Choosing moments to bound the energy of a seven-site cluster with 12 bonds in the Hubbard model

The seven sites have one orbital each, and the 12 bonds are 1–2–3–4–5–6, 1–3, 1–6, 1–7, 2–6, 2–7, 3–5 and 3–6. The Hamiltonian is H = −t Σ hᵢⱼ + U Σ nᵢ↑nᵢ↓, where hᵢⱼ = Σσ (c†ᵢσ cⱼσ + h.c.) hops along a bond. Here t = 1 and U = 4, so energies are in units of t.

E₀ is the lowest energy of this finite lattice model with seven electrons. Which of 11 families of constraints raise a lower bound on it most cheaply?

Bounds are rounded outwards (lower ones down, upper ones up), and in the table of candidates, shares between 1.5% and 2% are rounded down. Unless stated otherwise, gaps and percentages come from the printed numbers.

The one-electron levels are −3.722, −1.513, 0, 0.690, 1, 1.544 and 2, so seven free electrons leave an open shell, with one in the orbital at 0.690, at a total of −9.78. With the interaction, the best determinant found gives E₀ ≤ −3.813, and a Lanczos vector of spin 1/2 over 1225 determinants gives E₀ ≤ −4.460. Their difference, 0.647, serves as the correlation energy.

A ground state chosen with total Sᶻ = ½ makes the matrix ⟨A†B⟩ positive semidefinite for A, B in any list of operators, and has ⟨A†(Σnᵢ − 7)⟩ = ⟨A†(Sᶻ − ½)⟩ = 0, so the least ⟨H⟩ under these conditions is a lower bound. The first list has 1, cᵢσ, nᵢ, nᵢ↑nᵢ↓, cᵢ↑cᵢ↓, the spins Sᵢ and their adjoints. Averaging over the symmetry (1↔2) leaves 223 unknown moments, and the bound is −9.180. No state has the optimal moments found. They make site 3 empty, single and double with probabilities p₀ = 0.000, p₁ = 1.000 and p₂ = 0.000, for which Cauchy–Schwarz limits √(⟨h₁₃⟩² + ⟨h₂₃⟩² + ⟨h₃₄⟩² + ⟨h₃₅⟩² + ⟨h₃₆⟩²) to √(8p₁)(√p₀ + √p₂) = 0.00, yet they have √(0.505² + 0.505² + 1.051² + 0.860² + 0.592²) = 1.64.

At site 5 the equations of motion are
  [c₅↑, H] = −c₃↑ − c₄↑ − c₆↑ + 4n₅↓c₅↑,
  [n₅↓c₅↑, H] = 4n₅↓c₅↑ − (n₅↓c₃↑ − S⁻₅c₃↓ + c†₃↓c₅↑c₅↓) − (n₅↓c₄↑ − S⁻₅c₄↓ + c†₄↓c₅↑c₅↓) − (n₅↓c₆↑ − S⁻₅c₆↓ + c†₆↓c₅↑c₅↓).
They suggest some of these 11 candidates, each taken together with adjoints, spin-rotated images and i ↔ j:
- Hubbard operators: nᵢ↓cᵢ↑ on the 7 sites
- bond hops: c†ᵢσ cⱼσ′ on the 12 bonds
- bond pairs: cᵢσ cⱼσ′ on the 12 bonds
- spin-dressed electrons: Sᶻᵢcⱼ↑ + S⁻ᵢcⱼ↓ on the 12 bonds
- charge-dressed electrons: nᵢcⱼ↑ on the 12 bonds
- electron triples: cᵢ↑cᵢ↓cⱼ↑ on the 12 bonds
- distant spin dressings: Sᶻᵢcₖ↑ + S⁻ᵢcₖ↓ on the 7 pairs i, k two bonds apart
- distant charge dressings: nᵢcₖ↑ on the 7 pairs i, k two bonds apart
- two-site density matrices: ρ ⪰ 0 on the 12 bonds
- three-site density matrices: ρ ⪰ 0 on the 19 connected triples
- stationarity conditions: ⟨[H, A†B]⟩ = 0, true of any eigenstate, for A and B of the form cᵢ↑ or nᵢ↓cᵢ↑

Each round tries every candidate left. The table gives the share of the remaining gap that it closes, and in brackets the moments that it adds. Of those that close at least 2% and a third of the round's largest share, the best per added moment is kept. A row ends when its family is kept, and too large means over 3500 moments. Nothing tried in round 6 reaches 2%, so we stop there. Figures for sets whose bounds aren't printed use unrounded values.

candidate | round 1 | round 2 | round 3 | round 4 | round 5 | round 6
Hubbard operators | 70% (94)
bond hops | 74% (612) | 28% (578) | 4% (443) | 3% (377) | 1.9% (305) | 0.5% (285)
bond pairs | 46% (338) | 2% (304) | 0% (241) | <0.1% (241) | 1% (197) | 1% (197)
spin-dressed electrons | 0% (507) | 65% (578)
charge-dressed electrons | 49% (453) | 16% (497) | 16% (760) | 10% (921)
electron triples | 0% (445) | 0% (409) | 0.4% (365) | 0.1% (365) | 0.1% (321) | 0.1% (321)
distant spin dressings | 0% (224) | 8% (282) | 29% (573)
distant charge dressings | 10% (210) | 1% (268) | 3% (565) | 2% (610) | 9% (456)
two-site density matrices | 35% (52) | 13% (0) | 1% (0) | 0.4% (0) | 1% (0) | 1% (0)
three-site density matrices | 64% (2020) | 47% (1938) | 24% (1580) | 12% (1482) | too large | too large
stationarity conditions | 0% (122) | 0.1% (91) | 1% (91) | 1% (91) | 1% (85) | 1% (85)

round | added | moments | largest block | seconds for the kept set | E₀ ≥ | gap/correlation energy
1 | Hubbard operators | 317 | 17 | 0.08 | −5.859 | 216%
2 | spin-dressed electrons | 895 | 29 | 0.7 | −4.956 | 77%
3 | distant spin dressings | 1468 | 39 | 2.0 | −4.812 | 54%
4 | charge-dressed electrons | 2389 | 56 | 8.1 | −4.776 | 49%
5 | distant charge dressings | 2845 | 63 | 18 | −4.749 | 45%

The spin-dressed electrons work together with the Hubbard operators: they raise the bound by under 0.001 in round 1, but by 0.903 in round 2. Once the Hubbard operators are in, the gain from bond hops falls from 3.504 to 0.389. Leaving one family out of the final set multiplies its gap by 3.3 (Hubbard operators), 3.5 (spin-dressed electrons), 1.36 (distant spin dressings), 1.20 (charge-dressed electrons) and 1.09 (distant charge dressings).

Here are some uncertified moments of the optima found, beside the symmetry-averaged trial state's. Spin correlations are left out where the energy needn't fix them yet.

moment | round 1 | round 2 | round 5 | trial state
⟨n₁⟩ | 0.986 | 1.008 | 0.999 | 1.057
⟨n₃⟩ | 0.970 | 0.947 | 0.963 | 0.975
⟨n₄⟩ | 1.030 | 1.012 | 1.016 | 0.974
⟨n₅⟩ | 1.009 | 1.007 | 1.009 | 0.992
⟨n₆⟩ | 0.999 | 1.002 | 1.000 | 0.964
⟨n₁↑n₁↓⟩ | 0.078 | 0.108 | 0.106 | 0.122
⟨n₃↑n₃↓⟩ | 0.089 | 0.107 | 0.109 | 0.116
⟨n₄↑n₄↓⟩ | 0.087 | 0.097 | 0.099 | 0.098
⟨n₅↑n₅↓⟩ | 0.093 | 0.107 | 0.107 | 0.108
⟨n₆↑n₆↓⟩ | 0.077 | 0.101 | 0.106 | 0.091
⟨h₁₂⟩ | 0.643 | 0.440 | 0.439 | 0.114
⟨h₁₃⟩ | 0.552 | 0.583 | 0.564 | 0.622
⟨h₁₆⟩ | 0.573 | 0.525 | 0.552 | 0.586
⟨h₁₇⟩ | 0.791 | 0.778 | 0.750 | 0.745
⟨h₃₄⟩ | 0.866 | 0.938 | 0.930 | 0.827
⟨S₁·S₂⟩ | – | 0.032 | 0.026 | 0.161
⟨S₁·S₃⟩ | – | −0.181 | −0.108 | −0.188
⟨S₁·S₆⟩ | – | −0.163 | −0.140 | −0.182
⟨S₁·S₇⟩ | – | −0.310 | −0.279 | −0.377

The mean occupations per one-electron orbital, each rounded on its own, are:

level | round 1 | round 2 | round 5 | trial state
−3.722 | 1.972 | 1.894 | 1.898 | 1.886
−1.513 | 1.863 | 1.793 | 1.773 | 1.752
0.000 | 1.239 | 1.320 | 1.229 | 1.068
0.690 | 0.808 | 0.877 | 0.881 | 0.861
1.000 | 0.664 | 0.788 | 0.780 | 1.000
1.544 | 0.300 | 0.203 | 0.272 | 0.265
2.000 | 0.154 | 0.124 | 0.167 | 0.168

With the multipliers checked in interval arithmetic, the families kept give −4.749 ≤ E₀ ≤ −4.460. For other values of U, here is the bracket with the first list and Hubbard operators, and the share of it that one more family closes. Families that would need 1800 moments or more in the original model are left out.

U | −8 | −2 | 1 | 2 | 8 | 16
E₀ ≤ | −29.067 | −13.828 | −8.049 | −6.551 | −2.657 | −1.451
E₀ ≥ | −30.418 | −14.192 | −8.227 | −7.251 | −4.143 | −2.499
bond hops | 17% | 40% | 48% | 36% | 29% | 29%
bond pairs | 0% | 0% | 0.4% | 2% | 4% | 4%
spin-dressed electrons | 15% | 38% | 73% | 69% | 75% | 84%
charge-dressed electrons | 34% | 50% | 47% | 24% | 15% | 12%
electron triples | 0% | 0% | 0% | 0% | 0% | 0.1%
distant spin dressings | 5% | 9% | 25% | 14% | 7% | 5%
distant charge dressings | 10% | 13% | 8% | 3% | 0.4% | 0.1%
two-site density matrices | 14% | 13% | 9% | 13% | 17% | 21%
stationarity conditions | 1% | 2% | 1% | 0.1% | 0.2% | 0.1%